Moment bounds for a dimer of edge-sharing t₂g ions with four electrons

The cluster has six orbitals and four electrons, with model parameters in eV:
- ion A: orbitals xz, yz and xy at ε = 0, with xz and yz raised by 0.5; U = 5, J = 0.8
- ion B: orbitals xz, yz and xy at ε = −0.5, with xz and yz raised by 0.5; U = 5, J = 0.8
Each atom has Σ εᵢnᵢ + U Σ nᵢ↑nᵢ↓, plus Kanamori's (U − 5J/2)nᵢnⱼ − 2J Sᵢ·Sⱼ + J(c†ᵢ↑c†ᵢ↓cⱼ↓cⱼ↑ + h.c.) for each pair of its orbitals. The hopping −t Σσ (c†ᵢσ cⱼσ + h.c.) has t = 0.6 for A(xy)–B(xy); t = −0.2 for A(xz)–B(yz) and A(yz)–B(xz).

E(S) is this finite model's lowest energy with total spin S, measured from 5.2 eV, the rounded minimum without hopping. Do high-degree operators on single atoms or bilinears between atoms give the better lower bound?

Bounds are rounded outwards (lower ones down, upper ones up, after a tiny safety margin that can shift even round values). Gaps and percentages come from the printed numbers, and those marked ≤ are rounded up.

Writing n(s) for n electrons with spin s, the interacting atoms have these lowest energies at and near their fillings:
- A: 1(1/2) at 0; 2(0) at 4.454; 2(1) at 3.1; 3(1/2) at 11.057; 3(3/2) at 8.8
- B: 1(1/2) at −0.5; 2(0) at 3.454; 2(1) at 2.1; 3(1/2) at 9.557; 3(3/2) at 7.3

Without hopping, a lowest state has 2(1) on A and 2(1) on B, at 3.1 + 2.1. With it, numerical eigenvectors give E(0) ≤ −0.2150, E(1) ≤ −0.1715 and E(2) ≤ −0.0622. For certified lower bounds we minimize ⟨H⟩ over symmetric moments that make ⟨X†Y⟩ positive semidefinite for X and Y in one list for the whole cluster, in a state annihilated by Σnᵢ − 4, by the total Sᶻ − S and S⁺, and by operators that lead to an impossible sector. The list always has 1, c, c† and the bilinears within each atom.

One route adds the bilinears between atoms, which gives the D, Q and G conditions. The other makes each interacting atom's density matrix positive, and adds the spin-½ parts of its cubic operators c†cc and quintic ones c†c†ccc, with adjoints, in which just one orbital, a hopping one, appears an odd number of times. For example, with A's orbitals numbered in order, the commutator of c₁↑ with that atom's energy is 0.5c₁↑ + 5n₁↓c₁↑ + 2.6n₂↑c₁↑ + 3.4n₂↓c₁↑ − 0.8S⁻₂c₁↓ + 0.8c†₁↓c₂↓c₂↑ + 2.6n₃↑c₁↑ + 3.4n₃↓c₁↑ − 0.8S⁻₃c₁↓ + 0.8c†₁↓c₃↓c₃↑. Spin dressing adds Sᶻc↑ + S⁻c↓, with an ion's spin and another atom's hopping electron.

constraints | moments for each S | seconds | E(0) ≥ | E(1) ≥ | E(2) ≥ | gap/|E(0)|
atomic density matrices | 87, 176, 176 | 0.3 | −1.601 | −1.268 | −0.401 | 645%
those + cubic | 183, 368, 368 | 0.9 | −0.360 | −0.334 | −0.0672 | 67%
those + cubic + quintic | 1183, 2368, 2368 | 158 | −0.2248 | −0.2420 | −0.0639 | 4.6%
DQG | 71, 156, 156 | 0.3 | −0.2698 | −0.1983 | −0.0623 | 25%
DQG + atomic density matrices | 109, 232, 232 | 0.5 | −0.2686 | −0.1902 | −0.0623 | 25%
both routes | 1183, 2380, 2380 | 141 | −0.2181 | −0.1770 | −0.0623 | 1.4%
both + spin dressing | 1271, 2592, 2592 | 182 | −0.2170 | −0.1765 | −0.0623 | 0.93%

For the singlet, which hopping takes down to −0.215 eV, DQG leaves 5.6 times the gap that the atomic route does. The trial states put the triplet 43.5 meV above the singlet, and the table proves at least 38.5 meV. These are some uncertified optimal moments for S = 0, each rounded on its own, where a hop is Σσ (c†c + h.c.).

mean of | first row | with cubic | DQG | last row | trial state, symmetrized
electrons in A(xz) | 0.500 | 0.528 | 0.501 | 0.500 | 0.500
electrons in A(xy) | 1.000 | 0.933 | 0.982 | 0.994 | 0.994
electrons in B(xz) | 0.500 | 0.531 | 0.504 | 0.501 | 0.501
electrons in B(xy) | 1.000 | 0.949 | 1.006 | 1.005 | 1.005
spin squared on A | 2.000 | 1.933 | 1.924 | 1.947 | 1.948
spin squared on B | 2.000 | 1.933 | 1.924 | 1.947 | 1.948
hop A(xz)–B(yz) | −1.000 | −0.585 | −0.196 | −0.143 | −0.135
hop A(xy)–B(xy) | 2.000 | 0.822 | 0.738 | 0.630 | 0.626
spin product of A and B | −2.000 | −1.933 | −1.924 | −1.947 | −1.948

Scaling every hopping changes the comparison as follows, leaving out rows with a trial energy above −0.005 eV.

S | factor | E(S) ≤ | with cubic | gap | DQG | gap
0 | 0.25 | −0.0134 | −0.0221 | 65% | −0.0175 | 31%
0 | 0.5 | −0.0537 | −0.0884 | 65% | −0.0694 | 29%
0 | 2 | −0.8475 | −1.327 | 57% | −0.993 | 17%
0 | 4 | −3.0128 | −3.907 | 30% | −3.201 | 6.2%
1 | 0.25 | −0.0096 | −0.0177 | 84% | −0.0175 | 82%
1 | 0.5 | −0.0395 | −0.0754 | 91% | −0.0514 | 30%
1 | 2 | −0.8284 | −1.240 | 50% | −0.8907 | 7.5%
1 | 4 | −3.2635 | −3.594 | 10% | −3.3290 | 2.0%
2 | 0.5 | −0.015871 | −0.015872 | ≤0.01% | −0.015872 | ≤0.01%
2 | 2 | −0.27994 | −0.485 | 73% | −0.27996 | ≤0.01%
2 | 4 | −1.67579 | −1.830 | 9.2% | −1.67580 | ≤0.01%